Stability against breakup of charges (−1, −1, −1, −1, +4) of masses (5, 2, 2, 2, 1)

Five point charges move in continuous three-dimensional space, with H = Σ pᵢ²/2mᵢ + Σᵢ<ⱼ qᵢqⱼ/rᵢⱼ and ħ = 1. Particles 1 to 5 have charges −1, −1, −1, −1, +4 and masses 5, 2, 2, 2, 1. E is the bottom of the spectrum, at zero total momentum. No exclusion principle is imposed, as if identical particles were bosons or all had different internal states. Labels such as 15 name groups of particles. Is there a bound state, and by how much?

All bounds are rounded outwards (lower ones down, upper ones up). Percentages come from the printed numbers and, except the first trial function's, are rounded down.

By the HVZ theorem the continuum starts at the lowest breakup into two fragments. A trial energy proves binding only against lower bounds on those. A fragment with no attraction counts as 0, and a pair with attraction −g/r and ν = 1/mᵢ + 1/mⱼ has −g²/(2ν). Triples are bounded below by a verified local energy (Barta) or by their pairs, and quadruples by a splitting into triples. Upper bounds come from Gaussians or from their own breakups. Rounded outwards:
15: g = 4, ν = 1.2, energy [−6.6667, −6.6666]
25, 35, 45: g = 4, ν = 1.5, energy [−5.3334, −5.3333]
125, 135, 145: [−11.3845, −11.3595], at least 70% below its pair 15
235, 245, 345: [−9.8093, −9.7951], at least 83% below its pair 25
1235, 1245, 1345: [−14.8131, −14.4183]
2345: [−13.1606, −12.8483]

The breakups, up to symmetry, are:
fragments | their charges | energy
1235 + 4 | +1, −1 | [−14.8131, −14.4183]
2345 + 1 | +1, −1 | [−13.1606, −12.8483]
125 + 34 | +2, −2 | [−11.3845, −11.3595]
235 + 14 | +2, −2 | [−9.8093, −9.7951]
234 + 15 | −3, +3 | [−6.6667, −6.6666]
123 + 45 | −3, +3 | [−5.3334, −5.3333]
1234 + 5 | −4, +4 | 0
The lowest is 1235 + 4. If the lowest breakup has oppositely charged fragments, their 1/r tail binds them. Here every breakup is of that type. So the system is bound whatever a trial function gives.

A first trial function is exp(−Σ aᵢⱼrᵢⱼ²), with a₁₅ = 2.6, a₂₅ = a₃₅ = a₄₅ = 0.88 and the rest zero. Its kinetic energy is (3/2)Σaν ≈ (3/2)(2.6 × 1.2 + 3 × 0.88 × 1.5) ≈ 10.62. Each ⟨1/r⟩ is √(8/(πΩ)), where Ω is the pair's resistance in a network of conductances aᵢⱼ: Ω₁₂ = Ω₁₃ = Ω₁₄ = 1.521, Ω₁₅ = 0.3846, Ω₂₃ = Ω₂₄ = Ω₃₄ = 2.273, Ω₂₅ = Ω₃₅ = Ω₄₅ = 1.136. The potential energy is 3 × 1.294 − 4 × 2.573 + 3 × 1.058 − 12 × 1.497 ≈ −21.20. The total, about −10.58, is 29% short of −14.8131.

Sums of such Gaussians, symmetrized and with every aᵢⱼ locally optimized as a random search adds terms, under a growing cap on their widths, give in ball arithmetic the upper bounds U. Margins are relative, and rounded down.
Gaussians | U | margin below −14.8131 | below −14.4183 (no proof) | seconds
1 | −14.01 | −5.43% | −2.84% | 0.04
4 | −15.67 | 5.78% | 8.68% | 0.3
12 | −15.94 | 7.60% | 10.5% | 1.1
35 | −15.9848 | 7.90% | 10.8% | 3.4
100 | −15.9904 | 7.94% | 10.9% | 10
300 | −15.9910 | 7.95% | 10.9% | 50

U first passes −14.8131 with four Gaussians. The system is bound, by at least 1.17. A separate splitting of H into triples gives E ≥ −17.088, so the binding energy is at most 2.67.

In the last trial state (⟨1/r⟩ is rounded so as to raise the energy, and ⟨r⟩ is uncertified):
pairs | qᵢqⱼ | ⟨1/r⟩ | ⟨r⟩ | ⟨r⟩ of the pair alone
12, 13, 14 | +1 | 1.9867 | 0.681 | –
15 | −4 | 3.4826 | 0.424 | 0.450
23, 24, 34 | +1 | 1.5600 | 0.858 | –
25, 35, 45 | −4 | 2.3909 | 0.637 | 0.563